Heisenberg square-lattice fragment of seven spins with a mode that reaches two spins

With Pauli matrices X, Y, Z, and no cut-off on the quanta, whose energy is the unit,
H = h + a†a + gV(a + a†), g = 0.8,
h = Z₁ + Z₂ + Z₃ + Z₄ + Z₅ + Z₆ + Z₇ + X₁X₂ + Y₁Y₂ + Z₁Z₂ + X₁X₄ + Y₁Y₄ + Z₁Z₄ + X₂X₃ + Y₂Y₃ + Z₂Z₃ + X₃X₄ + Y₃Y₄ + Z₃Z₄ + X₃X₅ + Y₃Y₅ + Z₃Z₅ + X₃X₇ + Y₃Y₇ + Z₃Z₇ + X₅X₆ + Y₅Y₆ + Z₅Z₆ + X₆X₇ + Y₆Y₇ + Z₆Z₇,
V = Z₁ + Z₅.
Enclose the lowest energy E.

Bounds are rounded outwards (lower ones down, upper ones up). Gaps come from the printed numbers.

h has the lowest level −14.526. With |A|² = A†A, dropping |a + gV|² leaves h − 0.64V² ≥ −15.750, where
V² = 2 + 2Z₁Z₅.
The bound ignores the commutators
C = [h, V] = 2i(X₁Y₂ − Y₁X₂ + X₁Y₄ − Y₁X₄ − X₃Y₅ + Y₃X₅ + X₅Y₆ − Y₅X₆),
D = [V, C] = −4(X₁X₂ + Y₁Y₂ + X₁X₄ + Y₁Y₄ + X₃X₅ + Y₃Y₅ + X₅X₆ + Y₅Y₆),
C†C = 32 − 8(Z₁Z₂ + Z₁Z₄ − X₂X₄ − Y₂Y₄ + Z₃Z₅ − X₃X₆ − Y₃Y₆ + Z₅Z₆) − 8(X₁Y₂X₃Y₅ − X₁Y₂Y₃X₅ − Y₁X₂X₃Y₅ + Y₁X₂Y₃X₅ − X₁Y₂X₅Y₆ + X₁Y₂Y₅X₆ + Y₁X₂X₅Y₆ − Y₁X₂Y₅X₆ + X₁X₃Y₄Y₅ − X₁Y₃Y₄X₅ − Y₁X₃X₄Y₅ + Y₁Y₃X₄X₅ − X₁Y₄X₅Y₆ + X₁Y₄Y₅X₆ + Y₁X₄X₅Y₆ − Y₁X₄Y₅X₆).

Eigenstates have ⟨[H, Va]⟩ = ⟨(C − V)a − gV²⟩ = 0. Adding cg times this and its adjoint turns the square into |a + g(1 − c)V − gcC|², and leaves h − g²[(1 + c²)V² − c(1 − c)D + c²C†C]. Its lowest level, a lower bound on E for any c, is at least −15.414 at c = 0.03, −15.240 at 0.05, −14.985 at 0.1, −15.016 at 0.15 and −15.411 at 0.2 (near the best of eleven values tried, 70 ms in all). For c = 0.1 the operator is
h − 0.6464V² + 0.0576D − 0.0064C†C = −1.4976 + Z₁ + Z₂ + Z₃ + Z₄ + Z₅ + Z₆ + Z₇ + 0.7696(X₁X₂ + Y₁Y₂ + X₁X₄ + Y₁Y₄ + X₃X₅ + Y₃Y₅ + X₅X₆ + Y₅Y₆) + 1.0512(Z₁Z₂ + Z₁Z₄ + Z₃Z₅ + Z₅Z₆) − 1.2928Z₁Z₅ + X₂X₃ + Y₂Y₃ + Z₂Z₃ + X₃X₄ + Y₃Y₄ + Z₃Z₄ + X₃X₇ + Y₃Y₇ + Z₃Z₇ + X₆X₇ + Y₆Y₇ + Z₆Z₇ − 0.0512(X₂X₄ + Y₂Y₄ + X₃X₆ + Y₃Y₆) + 0.0512(X₁Y₂X₃Y₅ − X₁Y₂Y₃X₅ − Y₁X₂X₃Y₅ + Y₁X₂Y₃X₅ − X₁Y₂X₅Y₆ + X₁Y₂Y₅X₆ + Y₁X₂X₅Y₆ − Y₁X₂Y₅X₆ + X₁X₃Y₄Y₅ − X₁Y₃Y₄X₅ − Y₁X₃X₄Y₅ + Y₁Y₃X₄X₅ − X₁Y₄X₅Y₆ + X₁Y₄Y₅X₆ + Y₁X₄X₅Y₆ − Y₁X₄Y₅X₆).

The adiabatic bound works with the coordinate q = (a + a†)/2 instead. The zero-point energy of an oscillator of frequency κ gives a†a ≥ (1 − κ²)q² − (1 − κ)/2, and what is left can be minimized at each q. The lowest level of h + 1.6qV is concave in q, so it lies above its chords, and its slope is at most 3.2 in size. At q = −2, −1.75, …, 2 it is at least −16.591, −16.074, −15.616, −15.227, −14.915, −14.687, −14.545, −14.492, −14.527, −14.649, −14.858, −15.152, −15.526, −15.973, −16.482, −17.042, −17.643. With κ = 0.35 the worst piece is −14.03 − 1.496q + 0.8775q² − 0.325, at q ≈ 0.852, so E ≥ −14.993. A finer and wider grid gives −14.985 at κ = 0.35, and a coherent state at q = 0.5 gives E ≤ −14.607.

Ritz gives −14.700 with 1 quantum, −14.753 with 2, −14.7842 with 4 and −14.788090 with 8. From below, E ≥ x if every 128×128 pivot Fₙ = h + n − x − (n + 1)g²VFₙ₊₁⁻¹V is positive, where a completed square shows Fₙ ≥ n/2 for large n. With that and Ritz at 24 quanta, E is in [−14.7881025, −14.7881024] (0.7 s). Relative to the shift from h's level (≈ 0.262) the gaps are 367% (square), 75% (commutator) and 75% (adiabatic).

uncertified means | h | V² | D | C†C
lowest level at c = 0 | −14.34 | 2.20 | 19.90 | 53.38
at c = 0.1 | −14.35 | 2.13 | 19.19 | 55.88
Ritz state, with ⟨a†a⟩ ≈ 0.29 | −14.19 | 2.00 | 18.33 | 63.03

As g varies, with the lower bounds on the left:
g | square | commutator (c) | adiabatic (κ) | E | coherent state
0.2 | −14.592 | −14.548 (0.1) | −14.578 (0.94) | [−14.538, −14.537] | −14.527
0.4 | −14.798 | −14.617 (0.1) | −14.657 (0.82) | [−14.573, −14.572] | −14.533
0.6 | −15.169 | −14.749 (0.1) | −14.776 (0.65) | [−14.643, −14.642] | −14.548
0.8 | −15.750 | −14.985 (0.1) | −14.985 (0.35) | [−14.789, −14.788] | −14.607
1.2 | −17.783 | −16.637 (0.1) | −16.828 (0.05) | [−16.398, −16.397] | −16.338
1.6 | −21.325 | −20.443 (0.05) | −20.882 (0.05) | [−20.389, −20.388] | −20.381